Freezing one spin at a time: a lower bound for an acyclic C₁₄H₁₆ dianion in the Hubbard model

The neutral parent is C₁₄H₁₆, with the SMILES C=CC(=C)C(C(=C)C=C)=C(C=C)C=C. Its 14 carbons, numbered in that order, have one π orbital each, and the 13 bonds are 1–2–3–4, 5–6–7, 8–9, 10–11–12, 13–14, 3–5, 5–10, 6–8 and 10–13. The Hamiltonian is H = −t Σ hᵢⱼ + U Σ nᵢ↑nᵢ↓, where hᵢⱼ = Σσ (c†ᵢσ cⱼσ + h.c.) hops along a bond. Here t = 1 and U = 6, so energies are in units of t.

We bound E₀, the lowest energy of this finite lattice model with 16 π electrons, from below using only 14×14 matrices.

Bounds are rounded outwards (lower ones down, upper ones up), unless marked “about”. Gaps and percentages come from the printed numbers.

The Hückel levels are ±2.305, ±1.694, ±1.618, ±1, ±0.853, ±0.618 and ±0.300, so 16 free electrons close a shell below a gap of 0.318. Minimizing the one-body part and the interaction separately gives about −4.18. From above, the best determinant found, which breaks spin symmetry with |n↑ − n↓| up to 0.94, gives 5.973 and a matrix-product state of bond dimension 200 gives E₀ ≤ 3.832, a correlation energy of 2.141.

Every multiplet has a state with eight electrons of each spin. Write H = H↑ + H↓, where H↑ has the up spins' one-body terms and half of the interaction. The down electrons don't move in H↑ (a Falicov–Kimball model), so its minimum is found by freezing them on eight atoms, raising those by 3, and filling the lowest eight levels. H↓ has the same minimum. There are 3,003 patterns, in 967 symmetry classes, and all were bounded in interval arithmetic in 0.1 s. These are the lowest eight and the highest two. A bond is cut if just one of its ends holds a frozen electron.

frozen on | equivalent patterns | bonds cut | moving electrons there | energy ≥
{2, 3, 4, 5, 8, 10, 11, 13} | 2 | 6 | 2.39 | 1.1098
{2, 3, 4, 5, 6, 8, 11, 13} | 2 | 8 | 2.43 | 1.1323
{1, 3, 5, 6, 8, 10, 11, 13} | 2 | 7 | 2.41 | 1.1408
{1, 2, 3, 5, 6, 8, 11, 13} | 2 | 8 | 2.44 | 1.1515
{2, 3, 4, 5, 6, 10, 11, 13} | 2 | 5 | 2.35 | 1.1691
{1, 2, 3, 6, 9, 10, 11, 13} | 2 | 9 | 2.47 | 1.1721
{2, 4, 5, 6, 8, 10, 11, 13} | 2 | 8 | 2.42 | 1.1817
{1, 2, 3, 6, 8, 9, 11, 13} | 1 | 8 | 2.49 | 1.1935
{1, 2, 8, 9, 11, 12, 13, 14} | 1 | 4 | 2.61 | 2.6571
{1, 4, 5, 7, 9, 10, 12, 14} | 1 | 10 | 2.67 | 2.6923

With {2, 3, 4, 5, 8, 10, 11, 13} frozen, the filled levels are −1.310, −0.369, −0.336, −0.303, −0.281, 0.610, 1.327 and 1.771, and the next is 3.094. Before rounding, the filled levels add up to the table's first energy, so E₀ ≥ 2×1.1098 = 2.2196. That closes 80% of the distance from −4.18 to the upper bound and leaves 75% of the correlation energy.

Nothing yet makes the frozen and the moving electrons share one density, as the two spins do at Sᶻ = 0 in any multiplet. Adding Σ wᵢ(nᵢ↑ − nᵢ↓) to H↑ and subtracting it from H↓ leaves H unchanged, and keeps the halves mirror images. A moving electron now pays wᵢ and a frozen one −wᵢ. The table gives mean densities per spin and atom for the pattern above, each rounded on its own, and tuned values of w, with w₁ = 0.

equivalent atoms | frozen | moving | trial state | w
1, 9 | 0 | 0.93 | 0.53 | 0
2, 8 | 1 | 0.18 | 0.54 | −0.1
3, 6 | 1/2 | 0.70 | 0.61 | −0.17
4, 7 | 1/2 | 0.61 | 0.56 | 0.03
5 | 1 | 0.28 | 0.62 | −0.11
10 | 1 | 0.54 | 0.64 | −0.15
11, 13 | 1 | 0.23 | 0.58 | −0.11
12, 14 | 0 | 0.94 | 0.56 | −0.01

lowest patterns now | bonds cut | filled levels' sum ≥ | Σw over the pattern | energy ≥
{1, 2, 3, 5, 6, 9, 10, 12} | 7 | 0.7948 | −0.71 | 1.5048
{1, 2, 3, 4, 5, 7, 9, 11} | 6 | 1.0755 | −0.43 | 1.5055
{1, 2, 4, 5, 8, 10, 11, 13} | 8 | 0.8560 | −0.65 | 1.5060
{1, 3, 4, 5, 8, 10, 11, 13} | 7 | 0.7872 | −0.72 | 1.5072
{2, 3, 4, 5, 8, 10, 11, 13} | 6 | 0.6887 | −0.82 | 1.5087
{1, 2, 4, 5, 7, 8, 9, 11} | 9 | 1.1487 | −0.36 | 1.5087

So E₀ ≥ 2×1.5048 = 3.0096, and the gap shrinks by 49%, to 38% of the correlation energy. For other U and electron numbers N the same steps give:

U | N | a lowest pattern at w = 0 | bonds cut | E₀ ≥ | with tuned w | E₀ ≤ (determinant)
−4 | 16 | {2, 4, 5, 7, 8, 10, 12, 14} | 12 | −40.351 | −40.063 | −37.720
0.5 | 16 | {1, 2, 3, 6, 8, 9, 11, 13} | 8 | −14.184 | −13.964 | −13.860
2 | 16 | {1, 2, 3, 6, 8, 9, 11, 13} | 8 | −8.847 | −8.291 | −7.032
4 | 16 | {1, 2, 3, 6, 8, 9, 11, 13} | 8 | −2.846 | −2.204 | 0.376
8 | 16 | {2, 3, 4, 5, 8, 10, 11, 13} | 6 | 6.839 | 7.693 | 10.783
16 | 16 | {2, 3, 4, 5, 6, 10, 11, 13} | 5 | 23.849 | 24.670 | 27.681
6 | 14 | {2, 4, 5, 7, 8, 11, 13} | 13 | −6.799 | −6.799 | −4.187
6 | 18 | {2, 3, 5, 6, 8, 10, 11, 12, 13} | 5 | 12.115 | 13.085 | 16.510